Exactly solvable pieces for the spin-1 Heisenberg model on the triangle-decorated body-centred cubic lattice, J = (1/3, 1)

Spins 1 sit on the infinite body-centred cubic lattice with an extra site joined to both ends of every bond. Its 3D cell has five sites (A, B1 to B4), and A(1,0,0) is A shifted by (1,0,0) cells. Each cell's twelve bonds form two symmetry classes:
class 1, J₁ = 1/3: A–A(1,0,0), A–A(0,1,0), A–A(0,0,1), A–A(1,1,1) (original bonds, making a connected net)
class 2, J₂ = 1: A–B1, A–B1(0,0,−1), A–B2, A–B2(1,0,0), A–B3, A–B3(−1,−1,−1), A–B4, A–B4(0,1,0) (making a connected net)
H = Σ J Sᵢ·Sⱼ counts each bond once, with ħ = 1. Bound the ground-state energy per site, e.

Decimal bounds are rounded outwards (lower ones down, upper ones up). Gaps and percentages come from the printed numbers.

Let cₖ be the mean of ⟨S·S⟩ over class k. The classes have 4/5 and 8/5 bonds per site, so e = (4/15)c₁ + (8/5)c₂. An operator inequality on a small piece, averaged over its symmetry copies, constrains c₁ and c₂ in any state. Minimizing e under such constraints gives a lower bound. A piece's sites are numbered as listed, and a sum of spins shares its letter with its quantum number.

Single bonds allow −2 ≤ c₁, c₂ ≤ 1, so e ≥ −56/15, with the optimum c = (−2, −2).

Stars.
(a) On the eight-arm star {A, B1, B2, B3, B4, B1(0,0,−1), B2(1,0,0), B4(0,1,0), B3(−1,−1,−1)}, K = S₂+…+S₉ and T = S₁+K give S₁·K = (1/2)T(T+1) − (1/2)K(K+1) − 1, with minimum −9 at (K, T) = (8, 7) (next −8 at (7, 6), then −7 at (6, 5)). Its eight bonds of class 2 give 8c₂ ≥ −9, which the last optimum's −16 violates.
(b) On the 16-arm star {A, B1, B2, B3, B4, A(1,0,0), A(−1,0,0), A(0,1,0), A(0,−1,0), A(0,0,1), A(0,0,−1), B1(0,0,−1), B2(1,0,0), B4(0,1,0), A(1,1,1), A(−1,−1,−1), B3(−1,−1,−1)}, K = S₂+…+S₁₇ and T = S₁+K give S₁·K = (1/2)T(T+1) − (1/2)K(K+1) − 1, with minimum −17 at (K, T) = (16, 15) (next −16 at (15, 14), then −15 at (14, 13)). Its eight class-1 and eight class-2 bonds give 8c₁ + 8c₂ ≥ −17, which the last optimum's −32 violates.
By (a) and (b), e = (1/6)(8c₂) + (1/30)(8c₁ + 8c₂) ≥ −3/2 − 17/30 = −31/15, now at c = (−1, −9/8).

Simplices.
(c) On the triangle {A, B1, A(0,0,1)}, T = S₁+S₂+S₃ gives S₁·S₂ + S₁·S₃ + S₂·S₃ = (1/2)T(T+1) − 3, with minimum −3 at T = 0 (next −2 at 1, then 0 at 2). Its bonds 1–3 (class 1) and 1–2, 2–3 (class 2) give c₁ + 2c₂ ≥ −3, which the last optimum's −13/4 violates.
By (a) and (c), e = (2/15)(8c₂) + (4/15)(c₁ + 2c₂) ≥ −6/5 − 4/5 = −2, now at c = (−3/4, −9/8).

Complete multipartite pieces.
(d) On the complete bipartite graph of 2 + 4 sites {A, A(1,1,0), A(1,0,0), A(0,1,0), A(0,0,−1), A(1,1,1)}, K = S₁+S₂, L = S₃+S₄+S₅+S₆ and T = K+L give K·L = (1/2)T(T+1) − (1/2)L(L+1) − (1/2)K(K+1), with minimum −10 at (K, L, T) = (2, 4, 2) (next −8 at (2, 3, 1)). Its eight bonds of class 1 give 8c₁ ≥ −10, which the last optimum's −6 satisfies.
They gain nothing, as c = (−3/4, −9/8) still satisfies the one inequality kept for these pieces.

Pieces with weighted inner bonds.
(e) On the triangle {B1, A, A(0,0,1)}, K = S₂+S₃ and T = S₁+K give 2S₁·K + S₂·S₃ = T(T+1) − (1/2)K(K+1) − 4, with minimum −5 at (K, T) = (1, 0) and (2, 1) (next −3 at (1, 1), then −2 at (0, 1)). Its bonds 2–3 (class 1) and 1–2, 1–3 (class 2), counted with their weights, give c₁ + 4c₂ ≥ −5, which the last optimum's −21/4 violates.
By (a) and (e), e = (1/15)(8c₂) + (4/15)(c₁ + 4c₂) ≥ −3/5 − 4/3 = −29/15, now at c = (−1/2, −9/8).

Trial states give upper bounds.
Put B1, B2, B3 and B4 down and A up in every cell. Then 0 of 4 and 8 of 8 bonds are antiparallel, so c = (1, −1) and e ≤ −4/3 < −1.3333.
On each antiparallel bond, with i up and j down, now apply exp(−2iθ SˣᵢSʸⱼ), and write s = sin θ, u = cos θ. These gates commute, and a partner of spin S shortens a site's mean spin by u^(2S). Summing 2S over a site's partners gives m = 16 (A) and 4 (B1, B2, B3, B4). With g = uᵐ⁻¹, a gated bond's ⟨S·S⟩ is multiplied by gᵢgⱼ + s(gᵢ + gⱼ), and any other's by u^(2S) for each partner that its ends don't share:
  c₁ = u²⁸
  c₂ = −u¹⁸ − su³ − su¹⁵
At s = 0.13, c ≈ (0.7877, −1.0989) and e ≤ −1.5481.

Each row keeps the pieces above it, except in the last column. Gaps run from the exact fractions above to the −1.5481 of the gated state, relative to its magnitude.
pieces added | inequalities kept for these pieces (the strongest for each left side) | e ≥ | gap | e ≥ from these and single bonds
single bonds | 4 | −3.7334 | 141% | −3.7334
stars | 3 | −2.0667 | 33% | −2.0667
simplices | 1 | −2.0000 | 29% | −2.9334
complete multipartite pieces | 1 | −2.0000 | 29% | −3.5334
pieces with weighted inner bonds | 8 | −1.9334 | 25% | −2.1334
The last column also rests on:
  for simplices, e = (16/15)c₂ + (4/15)(c₁ + 2c₂) ≥ −32/15 − 4/5 = −44/15
  for complete multipartite pieces, e = (8/5)c₂ + (1/30)(8c₁) ≥ −16/5 − 1/3 = −53/15
  for pieces with weighted inner bonds, e = (2/15)(−c₁) + (2/5)(c₁ + 4c₂) ≥ −2/15 − 2 = −32/15
Of the inequalities kept in all rows together, eight aren't printed above, as no bound in the table needs them.

So −1.9334 ≤ e ≤ −1.5481. The gated state leaves slack 0.2088 in (a) and 1.3921 in (e). Multiplied by 1/15 and 4/15, that is 4% and 96% of the gap of 0.3853. With e ≤ −1.5481, the inequalities above force −1.250 ≤ c₁ ≤ 0.945; −1.125 ≤ c₂ ≤ −0.759.

Varying J₁ alone also uses:
  2c₁ + 2c₂ ≥ −4, from weights 2 (2–3) and 1 (1–2, 1–3) on the triangle {B1, A, A(0,0,1)}
The bound is then a broken line:
J₁ | optimal c | e ≥
0 to 1/2 | (−1/2, −9/8) | −9/5 − (2/5)J₁
1/2 to 2 | (−1, −1) | −8/5 − (4/5)J₁